Proving Temple's hypothesis for ¹A₁, ³B₂ and ¹B₂ in two electrons on three charges 3/2 (isosceles triangle with apex angle 90°, R = 2 bohr)

Two electrons move in the continuum around fixed point charges: X(1) and X(3) are each a distance R from X(2), at an angle of 90°, where R = 2. In atomic units Ĥ = h₁ + h₂ + 1/r₁₂, with h = −∇²/2 − (3/2)/r_X(1) − (3/2)/r_X(2) − (3/2)/r_X(3). Energies omit the Coulomb energy among the centres, 2·(9/4)/2 + (9/4)/2.828 ≈ 3.05. The point group is C2v, with X(1) at (0, 1.41, −0.47), X(2) at (0, 0, 0.94) and X(3) at (0, −1.41, −0.47). In each of the sectors ¹A₁ (totally symmetric), ³B₂ (transforming like y) and ¹B₂, the levels are E₀ ≤ E₁ ≤ …, with each multiplet counted once. How much repulsion must a bound on E₁ keep for Temple's inequality to bound E₀?

Bounds are rounded outwards (lower ones and ρ down, upper ones up). Gaps and widths come from the printed numbers, and the gaps are rounded up.

For a normalized ψ of K symmetrized correlated Gaussians, λ = ⟨Ĥ⟩ is an upper bound and r = (Ĥ − λ)ψ is the residual. If λ < ρ ≤ E₁, then (Ĥ − E₀)(Ĥ − ρ) ≥ 0, which gives Temple's E₀ ≥ λ − ‖r‖²/(ρ − λ). Even with half its kinetic energy, h is certified to stay above −4.1. So with T the electrons' kinetic energy and any s > 0, Ĥ + c ≥ (T + s)/2 for c = 8.2 + s/2. Dividing the product by Ĥ + c discounts the residual's short wavelengths, and gives the weighted bound E₀ ≥ λ − μ(ρ + c)/(ρ − λ) for a certified μ ≥ 2⟨r|(T + s)⁻¹|r⟩. Both norms are rounded up far enough to cover the rounding of λ.

The states of h below −0.516 are counted by the eigenvalues above 1 of its Birman–Schwinger kernel. Expanding that in 1518 Sturmians, with a bound on the rest, shows that eigenvalue number 29 is at most 0.965, so there are only 28: 12×a₁ + 7×b₂ + 6×b₁ + 3×a₂. Gaussian orbitals |i⟩ approximate those, and 2×b₁ + 5×a₁ + 3×b₂ + a₂ more, marked °, allow for correlation. Bounds on their residuals prove h ≥ Σ eᵢ|i⟩⟨i| − 0.516(1 − P), where P projects on all 39. These are the main ones used below, with their radius about the centre of charge, their mean inverse distance from each kind of centre (which shows where they sit) and their e:

orbital | √⟨r²⟩ | ⟨1/r_X(1)⟩ | ⟨1/r_X(2)⟩ | e
1a₁ | 1.35 | 0.70 | 1.16 | −2.8046
1b₂ | 1.75 | 1.00 | 0.52 | −2.3085
2a₁ | 1.69 | 0.76 | 1.05 | −2.1260
3a₁ | 2.4 | 0.54 | 0.50 | −1.3201
2b₂ | 2.5 | 0.47 | 0.54 | −1.1717
3b₂ | 3.7 | 0.39 | 0.32 | −0.9659
6a₁ | 3.6 | 0.33 | 0.41 | −0.9108
10b₂° | 3.8 | 0.70 | 0.41 | −0.1397
17a₁° | 3.6 | 0.49 | 1.04 | −0.1005

Without repulsion a configuration has its bare energy, the sum of its e. A state with an electron outside P is only known to lie above −2.8046 − 0.516 = −3.3206, a ceiling on every bound from these orbitals. Bazley's projection restores part of the repulsion: by Cauchy–Schwarz, 1/r₁₂ is at least the operator that is (Q r₁₂ Q)⁻¹ on a set Q of configurations and 0 elsewhere, so that replacement lowers every level. A bound is set either by an eigenvalue of the matrix inside Q or by something left outside. Q starts from the lowest two configurations. Each later step adds the lowest one outside if that holds the bound down, and otherwise the one that gains most at that step. The first few give a certificate: with their bare energies D on a diagonal and a rounded matrix M ≥ Q r₁₂ Q, completing squares in D + M⁻¹ − x leaves as many negative ones as there are eigenvalues below x. That is done with the exact M⁻¹ and shown rounded, without terms under 0.0005, and rounding M and x can leave it a little below the table's row for the same configurations. The conclusions use each table's last row, and not these short certificates. Each table also shows how far below λ the two bounds on E₀ fall with that ρ, rounded up.

¹A₁ has 17·18/2 (a₁⊗a₁) + 10·11/2 (b₂⊗b₂) + 8·9/2 (b₁⊗b₁) + 4·5/2 (a₂⊗a₂) = 254 configurations. With K = 256 (87 s), λ = −4.9370310, ‖r‖² = 0.0307, s = 2, c = 9.2 and μ = 2.57×10⁻⁶.

added to Q | its bare energy | ρ set by | ρ | ρ − λ | Temple gap | weighted gap
nothing |  | 1a₁ 2a₁ | −4.931 | 0.0060310 | 5.10 | 0.0018192
(1a₁)² | −2.8046 − 2.8046 = −5.6092 | 1a₁ 2a₁ | −4.931 | 0.0060310 | 5.10 | 0.0018192
1a₁ 2a₁ | −2.8046 − 2.1260 = −4.9306 | (1b₂)² | −4.617 | 0.3200310 | 0.0960 | 0.0000369
(1b₂)² | −2.3085 − 2.3085 = −4.6170 | Q's matrix | −4.335 | 0.6020310 | 0.0510 | 0.0000208
1a₁ 6a₁ | −2.8046 − 0.9108 = −3.7154 | Q's matrix | −4.329 | 0.6080310 | 0.0505 | 0.0000206
1a₁ 17a₁° | −2.8046 − 0.1005 = −2.9051 | Q's matrix | −4.324 | 0.6130310 | 0.0501 | 0.0000205
2a₁ 3a₁ | −2.1260 − 1.3201 = −3.4461 | Q's matrix | −4.320 | 0.6170310 | 0.0498 | 0.0000204
all 254 |  | Q's matrix | −4.283 | 0.6540310 | 0.0470 | 0.0000194

Dropping the repulsion already gives ρ > λ. For the first three, with x = −4.336:

rows of M | rows of M⁻¹, to four decimals | diagonal of D + M⁻¹ − x
1.699  −0.308  0.365 | 0.6226  0.0882  −0.0839 | −0.6506
−0.308  1.678  −0.521 | 0.0882  0.6567  0.1434 | 0.0621
0.365  −0.521  2.161 | −0.0839  0.1434  0.5115 | 0.2305

The quadratic form is about −0.651(v₁ − 0.136v₂ + 0.129v₃)² + 0.241(v₃ + 0.547v₂)² + 0.0018v₂². Outside Q nothing is below (2a₁)² at −4.2520, so E₁ ≥ −4.336, against the table's −4.335.

³B₂ has 17·10 (a₁⊗b₂) + 8·4 (b₁⊗a₂) = 202 configurations. With K = 256 (86 s), λ = −4.6693906, ‖r‖² = 0.0295, s = 2, c = 9.2 and μ = 1.61×10⁻⁶.

added to Q | its bare energy | ρ set by | ρ | ρ − λ | Temple gap | weighted gap
nothing |  | 1b₂ 2a₁ | −4.435 | 0.2343906 | 0.126 | 0.0000328
1a₁ 1b₂ | −2.8046 − 2.3085 = −5.1131 | 1b₂ 2a₁ | −4.435 | 0.2343906 | 0.126 | 0.0000328
1b₂ 2a₁ | −2.3085 − 2.1260 = −4.4345 | Q's matrix | −4.048 | 0.6213906 | 0.0475 | 0.0000134
2a₁ 3b₂ | −2.1260 − 0.9659 = −3.0919 | Q's matrix | −4.043 | 0.6263906 | 0.0471 | 0.0000133
1b₂ 6a₁ | −2.3085 − 0.9108 = −3.2193 | Q's matrix | −4.041 | 0.6283906 | 0.0470 | 0.0000133
2a₁ 2b₂ | −2.1260 − 1.1717 = −3.2977 | Q's matrix | −4.038 | 0.6313906 | 0.0468 | 0.0000132
2a₁ 10b₂° | −2.1260 − 0.1397 = −2.2657 | Q's matrix | −4.036 | 0.6333906 | 0.0466 | 0.0000132
all 202 |  | Q's matrix | −4.020 | 0.6493906 | 0.0455 | 0.0000129

Dropping the repulsion already gives ρ > λ. For the first three, with x = −4.045:

rows of M | rows of M⁻¹, to four decimals | diagonal of D + M⁻¹ − x
2.47  −0.30  −0.06 | 0.4110  0.0481  0.0113 | −0.6571
−0.30  2.65  −0.38 | 0.0481  0.3885  0.0395 | −0.0010
−0.06  −0.38  3.81 | 0.0113  0.0395  0.2666 | 1.2197

The quadratic form is about 1.220(v₃ + 0.009v₁ + 0.032v₂)² − 0.657(v₁ − 0.073v₂)² + 0.0012v₂². Outside Q nothing is below 1a₁ 2b₂ at −3.9763, so E₁ ≥ −4.045, against the table's −4.043.

¹B₂ has 17·10 (a₁⊗b₂) + 8·4 (b₁⊗a₂) = 202 configurations. With K = 256 (87 s), λ = −4.4593983, ‖r‖² = 0.0349, s = 2, c = 9.2 and μ = 2.84×10⁻⁶.

added to Q | its bare energy | ρ set by | ρ | ρ − λ | Temple gap | weighted gap
nothing |  | 1b₂ 2a₁ | −4.435 | 0.0243983 | 1.44 | 0.0005547
1a₁ 1b₂ | −2.8046 − 2.3085 = −5.1131 | 1b₂ 2a₁ | −4.435 | 0.0243983 | 1.44 | 0.0005547
1b₂ 2a₁ | −2.3085 − 2.1260 = −4.4345 | 1a₁ 2b₂ | −3.977 | 0.4823983 | 0.0724 | 0.0000308
1a₁ 2b₂ | −2.8046 − 1.1717 = −3.9763 | Q's matrix | −3.837 | 0.6223983 | 0.0561 | 0.0000245
2a₁ 2b₂ | −2.1260 − 1.1717 = −3.2977 | Q's matrix | −3.832 | 0.6273983 | 0.0557 | 0.0000243
1b₂ 3a₁ | −2.3085 − 1.3201 = −3.6286 | Q's matrix | −3.829 | 0.6303983 | 0.0554 | 0.0000242
1b₂ 6a₁ | −2.3085 − 0.9108 = −3.2193 | Q's matrix | −3.825 | 0.6343983 | 0.0551 | 0.0000241
all 202 |  | Q's matrix | −3.777 | 0.6823983 | 0.0512 | 0.0000226

Dropping the repulsion already gives ρ > λ. For the first three, with x = −3.838:

rows of M | rows of M⁻¹, to four decimals | diagonal of D + M⁻¹ − x
1.727  −0.440  0.135 | 0.6166  0.1434  −0.0126 | −0.6585
−0.440  1.860  −0.357 | 0.1434  0.5859  0.0745 | −0.0106
0.135  −0.357  2.549 | −0.0126  0.0745  0.4034 | 0.2651

The quadratic form is about −0.659(v₁ − 0.218v₂ + 0.019v₃)² + 0.265(v₃ + 0.270v₂)² + 0.0012v₂². Outside Q nothing is below 1a₁ 3b₂ at −3.7705, so E₁ ≥ −3.838, against the table's −3.837.

Below, E₀ is enclosed by λ and the smallest gap. Separate Ritz calculations bound E₁ from above. The width of E₀'s enclosure is given relative to the ionization energy (the ion's ground energy, from a separate trial function, less this level's upper bound: −2.802 + 4.937 = 2.135 for ¹A₁, −2.802 + 4.669 = 1.867 for ³B₂, −2.802 + 4.459 = 1.657 for ¹B₂).

sector | leading configurations of E₀ → E₁ (uncertified) | E₀ | width | E₁ | E₁ − E₀
¹A₁ | (1a₁)² (91%) → 1a₁ 2a₁ (57%) | [−4.9370504, −4.9370310] | 0.00091% | [−4.283, −4.256] | [0.654, 0.682]
³B₂ | 1a₁ 1b₂ (98%) → 1b₂ 2a₁ (98%) | [−4.6694035, −4.6693906] | 0.00069% | [−4.02, −4.010] | [0.649, 0.660]
¹B₂ | 1a₁ 1b₂ (90%) → 1b₂ 2a₁ (72%) | [−4.4594209, −4.4593983] | 0.0014% | [−3.777, −3.738] | [0.682, 0.722]

The lowest triplet is ³B₂, as the same methods give ³A₁ ≥ −4.4543, ³B₁ ≥ −3.8441 and ³A₂ ≥ −3.4942.